Ten quantum particles joined as a tree with four leaves: bounds from springs

Ten distinguishable particles of mass 1 move in the two-dimensional continuum at zero total momentum. They are bonded along 1–2, 1–3, 1–5, 2–7, 2–9, 3–4, 5–6, 7–8, 9–10, and H = Σpᵢ²/2mᵢ + Σ_bonds v(r), with ħ = 1. Bound the ground-state energy E for v = ln r and v = r.

Bounds are rounded outwards (lower ones down, upper ones up), and the constants in their formulas in the safe direction. Percentages come from the printed numbers.

If the kinetic energy is at least Σap², with each p conjugate to its bond, then E is at least the sum of the lowest levels e(a) of ap² + v. The naive split divides each particle's 1/2m equally among its bonds. Any springs kr²/2 on the bonds give a split that wastes nothing: if their ground state has ⟨r²⟩ = D on a bond, then a = kD²/2 and p = Σₗ⟨rₗ·r⟩pₗ/⟨r²⟩ (optimized Hall–Post). In the tables D, a and e are rounded down in turn, and sums count each bond of a row. For k = 1 the normal modes' z = ω² solve (z − 2)(z² − 5z + 1)(z² − 3z + 1)²(z² − 5z + 5) = 0, and are 0.209, 0.382, 0.382, 1.38, 2, 2.62, 2.62, 3.62, 4.79, so Σω = ΣD ≈ 11.61.
bonds | naive a | D | a
1–2 | 1/6 + 1/6 = 1/3 | 1.189957 | 0.707998
1–3, 1–5, 2–7, 2–9 | 1/6 + 1/4 = 5/12 | 1.250503 | 0.781878
3–4, 5–6, 7–8, 9–10 | 1/4 + 1/2 = 3/4 | 1.354453 | 0.917271

For v = ln r, scaling gives e(a) ≥ 0.526508 + (ln a)/2. The best springs obey k ∝ 1/D, solved by iteration (0.1 s) and rounded.
bond | naive e | e at k = 1 | tuned k | D | a | e
1–2 | −0.0228 | 0.35385 | 1 | 1.20060 | 0.72072 | 0.36275
1–3 (×4) | 0.0887 | 0.40347 | 0.92 | 1.30663 | 0.78534 | 0.40568
3–4 (×4) | 0.3826 | 0.48333 | 0.79 | 1.51746 | 0.90956 | 0.47911
Summing over bonds gives E ≥ 1.8624 (naive), 3.90105 (k = 1) and 3.90191 (tuned k). Parabolas α + 0.694 kr²/2 that touch v lie above it, so envelope theory gives Σα + Σω ≤ −2.2180 + 10.8042 × √0.694, and E ≤ 6.7827. A Gaussian with variances sD has ⟨H⟩ ≤ 2.7011/s + 4.5 ln s + 1.9821, so E ≤ 4.1853 at s = 0.6. Write it as exp(−ρ²/4s). Any function of this hyperradius ρ sees at most −0.60025∇² + 9 ln ρ − 10.769 in 18 dimensions, the operator that reproduces those terms, so E ≤ 4.1448. On a tree, a product of two-body ground states has no cross terms, so E ≤ 9 e(1) ≤ 4.7386, as e(1) ≤ 0.526509.
Thus 3.90191 ≤ E ≤ 4.1448. Relative to ⟨T⟩ = 4.5, the three splits fall short by 51%, 5.4% and 5.4%, and the envelope misses by 59%. Tuning the springs closes under 1% of the gap left at k = 1.

For v = r, scaling gives e(a) ≥ 1.73721 a^(1/3). The best springs obey k ∝ 1/√D, solved by iteration (0.1 s) and rounded.
bond | naive e | e at k = 1 | tuned k | D | a | e
1–2 | 1.204 | 1.5483 | 1 | 1.193855 | 0.712644 | 1.5517
1–3 (×4) | 1.297 | 1.6004 | 0.97 | 1.270645 | 0.783051 | 1.6012
3–4 (×4) | 1.578 | 1.6879 | 0.92 | 1.410087 | 0.914638 | 1.6863
Summing over bonds gives E ≥ 12.704 (naive), 14.7015 (k = 1) and 14.7017 (tuned k). Parabolas α + 0.888 kr²/2 that touch v lie above it, so envelope theory gives Σα + Σω ≤ 5.334 + 11.314 × √0.888, and E ≤ 15.996. A Gaussian with variances sD has ⟨H⟩ ≤ 2.8283/s + 12.974 √s, so E ≤ 14.757 at s = 0.575. Functions of its hyperradius see at most −0.62852∇² + 3.1008 ρ in 18 dimensions, so E ≤ 14.748. On a tree, a product of two-body ground states has no cross terms, so E ≤ 9 e(1) ≤ 15.635, as e(1) ≤ 1.73722.
Thus 14.7017 ≤ E ≤ 14.748. Relative to the best upper bound, the three splits fall short by 14%, 0.32% and 0.31%, and the envelope misses by 8.5%. Tuning the springs closes under 1% of the gap left at k = 1.